Closed-form bounds for a 13-site piece of the square lattice in the Hubbard model

The sites, with one orbital each, lie on a square grid:

 1   2   3
 4   5   6   7   8
     9  10  11
        12  13

The 17 nearest-neighbour bonds are 1–2–3, 4–5–6–7–8, 9–10–11, 12–13, 1–4, 2–5, 3–6, 5–9, 6–10, 7–11, 10–12 and 11–13. The Hamiltonian is H = −t Σ hᵢⱼ + U Σ nᵢ↑nᵢ↓, where hᵢⱼ = Σσ (c†ᵢσ cⱼσ + h.c.) hops along a bond. Here t = 1 and U = 12, so energies are in units of t.

We bracket E₀, the lowest energy of this finite lattice model with 13 electrons, from the bond graph and its spectrum. Working figures are rounded, while bounds come from interval arithmetic.

Bounds are rounded outwards (lower ones down, upper ones up), and working figures to the nearest. Gaps and percentages come from the printed bounds, and a percentage after “at least” is rounded down.

The graph is bipartite, with the seven sites 2, 4, 6, 8, 9, 11 and 12 on one sublattice and six on the other, so by Lieb's theorem the ground state has spin 1/2. Its adjacency matrix A has three zero eigenvalues, and the others are ±x, where y = x² solves y⁵ − 17y⁴ + 93y³ − 202y² + 182y − 56 = 0. So x = 2.9567, 2.1552, 1.3433, 1.0653 and 0.8206. Dropping the repulsion gives E₀ ≥ −2Σx ≥ −16.683.

At half filling the repulsion equals 6Σ(nᵢ − 1)². Give each site all of its repulsion and half of each hop. Its d neighbours act as one orbital with hopping √d/2, so that star's lowest energy is 3 − √(9 + d). With one of degree 1, six of degree 2, three of degree 3 and three of degree 4, E₀ ≥ −0.1623 − 6×0.3167 − 3×0.4642 − 3×0.6056 = −5.2719.

Langer and Mattis's bound splits H − 39 by spin, into two copies of Tσ + 3Σsᵢ(nᵢσ − ½), where Tσ is one spin's hopping and sᵢ = 2nᵢ,−σ − 1 = ±1 is conserved. With s the diagonal matrix of those signs, each is at least −½tr√(A² + 9 − 3(As + sA)). Changing sign on one sublattice reverses only the last term, so by concavity it can be dropped:
E₀ ≥ 39 − tr√(A² + 9) ≈ 39 − 2(4.2121 + 3.6939 + 3.2870 + 3.1835 + 3.1102) − 3×3 = −4.9734, and the certified bound is E₀ ≥ −4.974.

For upper bounds, let the two spins fill the negative levels of −A with opposite staggered potentials ±Δ. At Δ = 5.8, with ω = √(x² + Δ²), each eigenvalue ±x contributes −x²/ω to the hopping energy and Δ/ω to the total staggered moment.

x | eigenvalues | ω | x²/ω | Δ/ω
2.9567 | 2 | 6.5102 | 1.3428 | 0.8909
2.1552 | 2 | 6.1875 | 0.7507 | 0.9374
1.3433 | 2 | 5.9535 | 0.3031 | 0.9742
1.0653 | 2 | 5.8970 | 0.1924 | 0.9836
0.8206 | 2 | 5.8578 | 0.1150 | 0.9901
0.0000 | 3 | 5.8000 | 0.0000 | 1.0000

The hopping energy is −5.4080, and the moment per site is m = 0.96557. Each site's double occupancy is (1 − mᵢ²)/4, and uneven moments only lower the total, so this spin-density wave's repulsion is at most 39(1 − m²) ≈ 2.6393, and E₀ ≤ −2.768. A self-consistent unrestricted determinant reaches −2.773, with |n↑ − n↓| = 0.99 (8), 0.97 (1, 3, 4, 9, 12, 13), 0.96 (2, 7, 11) and 0.95 (5, 6, 10) on the sites in brackets.

A product of singlets puts the two-electron ground state on 1–4, 3–6, 5–9, 7–8, 10–12 and 11–13 (6 − √40 = −0.3246 each), and leaves one electron on site 2. The other 11 bonds average to zero, so E₀ ≤ −1.947.

With the unrestricted determinant, −4.974 ≤ E₀ ≤ −2.773, a gap of 79% of that state's binding energy from separate sites. A matrix-product state of bond dimension 200 reaches −3.473, so at least 31% of that gap is on the upper side. Redoing the closed-form constructions at other U gives:

U | E₀ ≥ | ≤ spin-density wave | ≤ product of singlets | gap to the best of these
0.5 | −15.491 | −15.157 | −10.593 | 2.2%
1 | −14.411 | −13.669 | −9.369 | 5.4%
2 | −12.565 | −10.940 | −7.416 | 15%
4 | −9.854 | −7.198 | −4.970 | 37%
8 | −6.694 | −4.043 | −2.832 | 66%
16 | −3.921 | −2.097 | −1.477 | 87%